The spin of four strongly repelling electrons on a seven-site cluster with 11 bonds

The seven sites have one orbital each, and the 11 bonds are 1–2–3–4–5–6, 1–3, 1–5, 1–6, 1–7, 3–7 and 5–7. The Hamiltonian is H = −t Σ hᵢⱼ + U Σ nᵢ↑nᵢ↓, where hᵢⱼ = Σσ (c†ᵢσ cⱼσ + h.c.) hops along a bond. Here t = 1, so energies are in units of t.

This finite Hubbard model holds four electrons, and E(S) is its lowest energy with total spin S. Which spin does the ground state have at large U, and from which U on can that be proved?

Each U that suffices for the proof is rounded up, as are bounds marked ≤. Ratios come from the printed numbers.

The one-electron levels are −3.42617, −1, −0.53166, 0, 1, 1.70829 and 2.24954. The fully polarized state fills the lowest four, for an energy of −4.9578 at any U. Let T be the hopping, P project on states with no doubly occupied site, and Q = 1 − P. At U = ∞ only PTP is left.

S | multiplets in P | in Q | lowest of T | lowest of PTP
0 | 70 | 126 | −8.8523 | −5.4419
1 | 105 | 105 | −8.3840 | −5.6621
2 | 35 | 0 | −4.9578 | −4.9578

The triplet wins at U = ∞, and since that state feels no repulsion, its energy E* ≈ −5.6621 is an upper bound at every U. For another spin, let γ be the height of PTP above E*, and κ the depth of T below E*, so that Q(H − E*)Q ≥ U − κ. With B = QTP, the Schur complement shows that this spin lies above E* once U > κ + ‖B(PTP − E*)⁻¹B†‖, and more crudely once U > κ + ‖B‖²/γ. For S = 0 the crude value is about 3.1902 + 21.36/0.2202. Keeping all of QHQ gives the exact U at which the spin passes E*. Each value is rounded up and verified (0.03 s in all), and covers every larger U. S = 2 has no states in Q, and stays above E*.

S | κ | γ | ‖B‖² | U that suffices: crude | with the resolvent | with all of QHQ
0 | 3.1902 | 0.2202 | 21.36 | 101 | 61.2 | 54.3

So the ground state is a triplet for every U ≥ 54.3. The crude test asks for 1.86 times that, and the resolvent for 1.13 times. The triplet's own energy is lower at finite U, and an upper bound found at one U holds for all smaller U. Using it in place of E* extends the proof a step at a time.

from U | E(1) ≤ | first other spin to reach it | proved down to U
54.3 | −5.8716 | 0 | 26.5
26.5 | −6.0714 | 0 | 17.1
17.1 | −6.2631 | 0 | 12.3
12.3 | −6.4485 | 0 | 9.31
9.31 | −6.6312 | 0 | 7.26
7.26 | −6.8102 | 0 | 5.76
5.76 | −6.9844 | 0 | 4.77
4.77 | −7.1275 | 0 | 4.11

Together these prove S = 1 for all U ≥ 4.11, where we stop. Uncertified values of E(S) − E*, for the spins that depend on U, are:

U | S = 0 | S = 1
2 | −2.120 | −2.047
5 | −1.277 | −1.430
10 | −0.736 | −0.920
20 | −0.329 | −0.525
50 | −0.018 | −0.227
100 | 0.098 | −0.116
200 | 0.159 | −0.059

Other electron numbers N < 7 go the same way. Near ties at U = ∞ are left undecided.

N | E* | other S | κ | γ | ‖B‖² | U with the resolvent | with all of QHQ
2 | −5.5389 (S = 0) | 1 | −1.1127 | 1.1127 | 0.00 | 0 | 0
3 | −5.7101 (S = 1/2) | 3/2 | −0.7523 | 0.7523 | 0.00 | 0 | 0
5 | −4.669 (S = 1/2 or 3/2, within 0.01) | – | – | – | – | – | –
6 | −3.0011 (S = 0) | 1 | 6.3829 | 0.0203 | 22.52 | 971 | 963
6 | the same | 2 | 4.3829 | 0.1454 | 15.61 | 108 | 103
6 | the same | 3 | −0.7516 | 0.7516 | 0.00 | 0 | 0